Three neutrons in the 0g9/2 shell with a quadrupole force: bounds on the lowest I = 9/2 level

Three neutrons occupy one j = 9/2 orbit, a finite basis of 10 states. In MeV,
H = −n₀ − 0.65 n₂ − 0.02 n₄ + 0.48 n₆ + 0.18 n₈,
where n_J counts the pairs of angular momentum J = 0, 2, …, 8. The pair energies are those of a pure quadrupole–quadrupole attraction, rounded. Bound E, the lowest of the two levels with total spin I = 9/2.

Bounds are rounded outwards (lower ones down, upper ones up), and the certificate's collected terms down. Gaps and percentages come from the printed numbers.

⟨H⟩ depends only on the mean n_J ≥ 0, so minimizing it under any conditions that every state obeys bounds E from below. There are 3·2/2 = 3 pairs, so E ≥ 3·(−1) = −3. Written as a sum over pairs, I² fixes X = 6 n₂ + 20 n₄ + 42 n₆ + 72 n₈ at I(I + 1) + 3·1·j(j + 1) = 99/4 + 297/4 = 99. These sum rules give −1.38, at n₀ = 13/8 and n₈ = 11/8.

The square of the rank-k multipole operator (k = 2, …, 9) can't be negative. Recoupled into pairs, it is G_k = 3 + 2 Σ R_k(J) n_J ≥ 0, with R_k(J) = −10{9/2 9/2 J; 9/2 9/2 k} (a 6j symbol). With v particles unpaired (the seniority), the quasi-spin Casimir gives n₀ = (3 − v)(9 − v)/20. The levels divide into 1 with v = 1 and 1 with v = 3, so n₀ ≤ 4/5.

Of these 9 inequalities the minimum violates five. Each step imposes the violated one that raises the bound most. Only the closest runners-up are named, and bounds come from the unrounded minima.
1. G₃ = 3 − (858 n₀ + 299 n₂ − 347 n₄ − 160 n₆ + 420 n₈)/429 is −83/52 there. Imposing G₃ ≥ 0 gives E ≥ −1.05, at n₀ ≈ 0.424, n₂ ≈ 1.31 and n₈ ≈ 1.27. In its place, n₀ ≤ 4/5 would give −1.16, G₅ (which was −0.90) would give −1.29 and G₉ (which was −0.25) would give −1.30.
Now all 9 hold. For a certificate, subtract the conditions with rounded multipliers, collect terms, and give all 3 pairs the lowest coefficient:
H ≥ H − 0.2066 G₃ − 0.01346 (X − 99)
≥ 0.712 − 0.587 n₀ − 0.587 n₂ − 0.457 n₄ − 0.163 n₆ − 0.587 n₈
≥ 0.712 − 3·0.587 ≥ −1.05.
Leaving out one group at a time, the linear program falls to −1.16 without the odd-rank G_k, and can spare seniority or the even-rank G_k.

Trial states in this sector bound E from above. The one of seniority 1, with n_J ≈ 0.80, 0.25, 0.45, 0.65, 0.85, gives E ≤ −0.50. The best I = 9/2 vector in 7 determinants (3 ms), with n_J ≈ 0.75, 0.17, 0.87, 0.23, 0.99, gives E ≤ −0.58. (A state of greatest G₂ does as well, to two decimals.) The best vector's excess of 0.47 MeV over −1.05 comes from the certificate's terms (multiplier times value in the unrounded state), led by 0.2066·1.21 for G₃ (53%), 0.13·0.867 for n₄ (24%) and 0.424·0.232 for n₆ (21%). The other 2% is rounding.

For O of the form a†a†a† (T1) or a†a†a (T2), the three-body terms of O†O + OO† ≥ 0 cancel, which leaves 22 matrix conditions on the n_J, of size ≤ 5. Step 1 violates four, above all T2 at rank 3/2. That one implies −98 n₀ − n₂ + 257 n₄ + 159 n₆ − 44 n₈ ≥ 0, where step 1 has −99, and this cut alone gives −0.92. With all 22, a minimum (uncertified) has n_J ≈ 0.80, 0.40, 0.64, 0.00, 1.16.
conditions | E ≥ | gap | time
sum rules | −1.38 | 89% | <1 ms
linear program | −1.05 | 52% | <1 ms
+ T1 | −1.05 | 52% | 10 ms
+ T2 | −0.87 | 32% | 30 ms
Gaps to the upper bound are shares of the 0.90 MeV of binding below 0.32, the mean energy of all states. So −0.87 ≤ E ≤ −0.58 MeV, with the lower bound from the T2 row, whose own certificate isn't printed.

Nearby spins have these numbers of levels, two lower bounds and upper bound.
I | levels | linear program | + T1, T2 | E ≤
3/2 | 1 | −1.20 | −0.95 | 0.35
5/2 | 1 | −1.14 | −0.99 | 0.21
7/2 | 1 | −1.05 | −0.92 | −0.84
9/2 | 2 | −1.05 | −0.87 | −0.58
11/2 | 1 | −0.80 | −0.68 | −0.02
13/2 | 1 | −0.63 | −0.47 | −0.02
15/2 | 1 | −0.45 | −0.22 | 1.04
17/2 | 1 | −0.23 | 0.05 | 0.53
The ground state lies at or below −0.84. Run on all 9 possible spins, listed or not, the linear program leaves I ≤ 9/2 for it, the least bound among the rest being −0.80 at I = 11/2. Adding T1 and T2 excludes no more.